Choosing moments to bound the energy of an open sawtooth chain of 6 triangles in the Hubbard model

The 13 sites have one orbital each, and the 18 bonds are 1–2–…–7, 1–8, 2–8, 2–9, 3–9, 3–10, 4–10, 4–11, 5–11, 5–12, 6–12, 6–13 and 7–13. The Hamiltonian is H = −t Σ hᵢⱼ + U Σ nᵢ↑nᵢ↓, where hᵢⱼ = Σσ (c†ᵢσ cⱼσ + h.c.) hops along a bond. Here t = 1 and U = 4, so energies are in units of t.

E₀ is the lowest energy of this finite lattice model with 12 electrons. Which of 11 families of constraints raise a lower bound on it most?

Bounds are rounded outwards (lower ones down, upper ones up). Unless stated otherwise, gaps and percentages come from the printed numbers.

The one-electron levels are −3.077, −2.629, −1.970, −1.230, −0.568, −0.140, 1 (twice), 1.255, 1.320, 1.457, 1.678 and 1.905, so 12 free electrons close a shell below a gap of 1.140, at a total of −19.23. With the interaction, the best determinant found, which breaks spin symmetry with |n↑ − n↓| up to 0.77, gives E₀ ≤ −8.7041, and a matrix-product state of bond dimension 200 gives E₀ ≤ −11.0191. Their difference, 2.3150, serves as the correlation energy.

A ground state makes the matrix ⟨A†B⟩ positive semidefinite for A, B in any list of operators, and has ⟨A†(Σnᵢ − 12)⟩ = 0, so the least ⟨H⟩ under these conditions is a lower bound. The first list has 1, cᵢσ, nᵢ, nᵢ↑nᵢ↓, cᵢ↑cᵢ↓, the spins Sᵢ and their adjoints. Averaging over spin rotations and the eight permutations of the sites that preserve H leaves 223 unknown moments, and the bound is −19.0973. No state has the optimal moments found. They make site 9 empty, single and double with probabilities p₀ = 0.000, p₁ = 1.000 and p₂ = 0.000, for which Cauchy–Schwarz limits √(⟨h₂₉⟩² + ⟨h₃₉⟩²) to √(8p₁)(√p₀ + √p₂) = 0.00, yet they have √(1.307² + 1.051²) = 1.68.

At site 2 the equations of motion are
  [c₂↑, H] = −c₁↑ − c₃↑ − c₈↑ − c₉↑ + 4n₂↓c₂↑,
  [n₂↓c₂↑, H] = 4n₂↓c₂↑ − (n₂↓c₁↑ − S⁻₂c₁↓ + c†₁↓c₂↑c₂↓) − (n₂↓c₃↑ − S⁻₂c₃↓ + c†₃↓c₂↑c₂↓) − (n₂↓c₈↑ − S⁻₂c₈↓ + c†₈↓c₂↑c₂↓) − (n₂↓c₉↑ − S⁻₂c₉↓ + c†₉↓c₂↑c₂↓).
They suggest some of these 11 candidates, each taken together with adjoints, spin-rotated images and i ↔ j:
- Hubbard operators: nᵢ↓cᵢ↑ on the 13 sites
- spin-flip hops: c†ᵢ↑cⱼ↓ on the 18 bonds
- singlet pairs: cᵢ↑cⱼ↓ − cᵢ↓cⱼ↑ on the 18 bonds
- spin-dressed electrons: Sᶻᵢcⱼ↑ + S⁻ᵢcⱼ↓ on the 18 bonds
- charge-dressed electrons: nᵢcⱼ↑ on the 18 bonds
- assisted hops: Σσ (nᵢ,−σ − ½)c†ᵢσ cⱼσ on the 18 bonds
- spin-dressed Hubbard operators: Sᶻᵢ(nⱼ↓ − ½)cⱼ↑ + S⁻ᵢ(nⱼ↑ − ½)cⱼ↓ on the 18 bonds
- distant spin dressings: Sᶻᵢcₖ↑ + S⁻ᵢcₖ↓ on the 20 pairs i, k two bonds apart
- distant charge dressings: nᵢcₖ↑ on the 20 pairs i, k two bonds apart
- two-site density matrices: ρ ⪰ 0 on the 18 bonds
- three-site density matrices: ρ ⪰ 0 on the 26 connected triples

Each round tries every candidate left. The table gives the share of the remaining gap that it closes, and the best is kept. A row ends when its family is kept, and too large means over 3500 moments. Nothing tried in round 6 reaches 2%, so we stop there. Figures for sets whose bounds aren't printed use unrounded values.

candidate | round 1 | round 2 | round 3 | round 4 | round 5 | round 6
Hubbard operators | 83% | 42%
spin-flip hops | 4% | 14% | 1% | 1% | 0% | 0%
singlet pairs | 53% | 34% | 20% | 1% | 0% | 0%
spin-dressed electrons | 0% | 36% | 54%
charge-dressed electrons | 57% | 18% | 35% | 25% | 25% | too large
assisted hops | 60% | 32% | 29% | 1% | 0% | too large
spin-dressed Hubbard operators | 0% | 10% | 43% | 51%
distant spin dressings | 0% | 1% | 9% | 29% | 30%
distant charge dressings | 4% | 1% | 6% | 4% | 2% | too large
two-site density matrices | 45% | 0% | 0% | 0% | 0% | 0%
three-site density matrices | 87%

round | added | moments | largest block | seconds for the kept set | E₀ ≥ | gap/correlation energy
1 | three-site density matrices | 1009 | 12 | 0.9 | −12.0869 | 46%
2 | Hubbard operators | 1048 | 12 | 1 | −11.6406 | 27%
3 | spin-dressed electrons | 1388 | 27 | 1.7 | −11.3070 | 12%
4 | spin-dressed Hubbard operators | 2033 | 42 | 4.0 | −11.1616 | 6.2%
5 | distant spin dressings | 3243 | 58 | 19 | −11.1188 | 4.3%

The spin-dressed electrons work together with the three-site density matrices: they raise the bound by under 0.001 in round 1, but by 0.384 in round 2. Once the three-site density matrices are in, the gain from Hubbard operators falls from 6.727 to 0.4463. Leaving one family out of the final set multiplies its gap by 1.48 (three-site density matrices), 4.0 (Hubbard operators), 2.9 (spin-dressed electrons), 2.1 (spin-dressed Hubbard operators) and 1.43 (distant spin dressings).

Here are some uncertified moments of the optima found, beside the symmetry-averaged trial state's.

moment | round 1 | round 2 | round 5 | trial state
⟨n₁⟩ | 1.002 | 0.919 | 0.907 | 0.907
⟨n₂⟩ | 0.859 | 0.881 | 0.883 | 0.885
⟨n₃⟩ | 0.840 | 0.894 | 0.897 | 0.894
⟨n₄⟩ | 0.838 | 0.902 | 0.901 | 0.898
⟨n₉⟩ | 0.942 | 0.962 | 0.968 | 0.968
⟨n₁↑n₁↓⟩ | 0.096 | 0.074 | 0.071 | 0.070
⟨n₂↑n₂↓⟩ | 0.080 | 0.092 | 0.104 | 0.106
⟨n₃↑n₃↓⟩ | 0.080 | 0.099 | 0.116 | 0.119
⟨n₄↑n₄↓⟩ | 0.080 | 0.100 | 0.119 | 0.122
⟨n₉↑n₉↓⟩ | 0.083 | 0.092 | 0.105 | 0.110
⟨h₁₂⟩ | 1.003 | 0.756 | 0.648 | 0.617
⟨h₁₈⟩ | 0.551 | 1.148 | 1.342 | 1.385
⟨h₂₃⟩ | 0.933 | 0.797 | 0.727 | 0.719
⟨h₂₉⟩ | 0.930 | 1.063 | 1.198 | 1.236
⟨h₃₄⟩ | 0.938 | 0.754 | 0.739 | 0.736
⟨S₁·S₂⟩ | −0.257 | −0.106 | −0.057 | −0.045
⟨S₁·S₈⟩ | −0.036 | −0.369 | −0.483 | −0.508
⟨S₂·S₃⟩ | −0.160 | −0.084 | −0.066 | −0.062
⟨S₂·S₉⟩ | −0.206 | −0.279 | −0.338 | −0.351

The mean occupations per one-electron orbital, each rounded on its own, are:

level | round 1 | round 2 | round 5 | trial state
−3.077 | 1.986 | 1.929 | 1.905 | 1.901
−2.629 | 1.965 | 1.907 | 1.882 | 1.876
−1.970 | 1.991 | 1.873 | 1.849 | 1.842
−1.230 | 1.804 | 1.779 | 1.793 | 1.790
−0.568 | 1.904 | 1.642 | 1.702 | 1.720
−0.140 | 0.493 | 1.459 | 1.622 | 1.678
1.000 | 0.727 | 0.344 | 0.237 | 0.215
1.255 | 0.234 | 0.287 | 0.211 | 0.194
1.320 | 0.021 | 0.084 | 0.179 | 0.180
1.457 | 0.103 | 0.131 | 0.161 | 0.170
1.678 | 0.033 | 0.167 | 0.148 | 0.146
1.905 | 0.012 | 0.054 | 0.074 | 0.073

With the multipliers checked in interval arithmetic, the families kept give −11.1188 ≤ E₀ ≤ −11.0191. For other values of U, here is the bracket with the first list and Hubbard operators, and the share of it that one more family closes.

U | −8 | −2 | 1 | 2 | 8 | 16
E₀ ≤ | −53.653 | −25.731 | −16.594 | −14.358 | −7.684 | −5.509
E₀ ≥ | −55.187 | −26.154 | −16.742 | −14.895 | −9.504 | −7.050
spin-flip hops | 0% | 0% | 0% | 0% | 0% | 0%
singlet pairs | 0% | 0% | 0% | <0.1% | 7% | 7%
spin-dressed electrons | 18% | 50% | 77% | 76% | 63% | 65%
charge-dressed electrons | 57% | 62% | 57% | 42% | 16% | 14%
assisted hops | 19% | 4% | 2% | 5% | 21% | 36%
spin-dressed Hubbard operators | 16% | 27% | 26% | 26% | 40% | 53%
distant spin dressings | 1% | 10% | 25% | 17% | 12% | 16%
distant charge dressings | 2% | 8% | 7% | 4% | 3% | 4%
two-site density matrices | 3% | 4% | 0.3% | 6% | 11% | 21%
three-site density matrices | 43% | 51% | 54% | 58% | 53% | 58%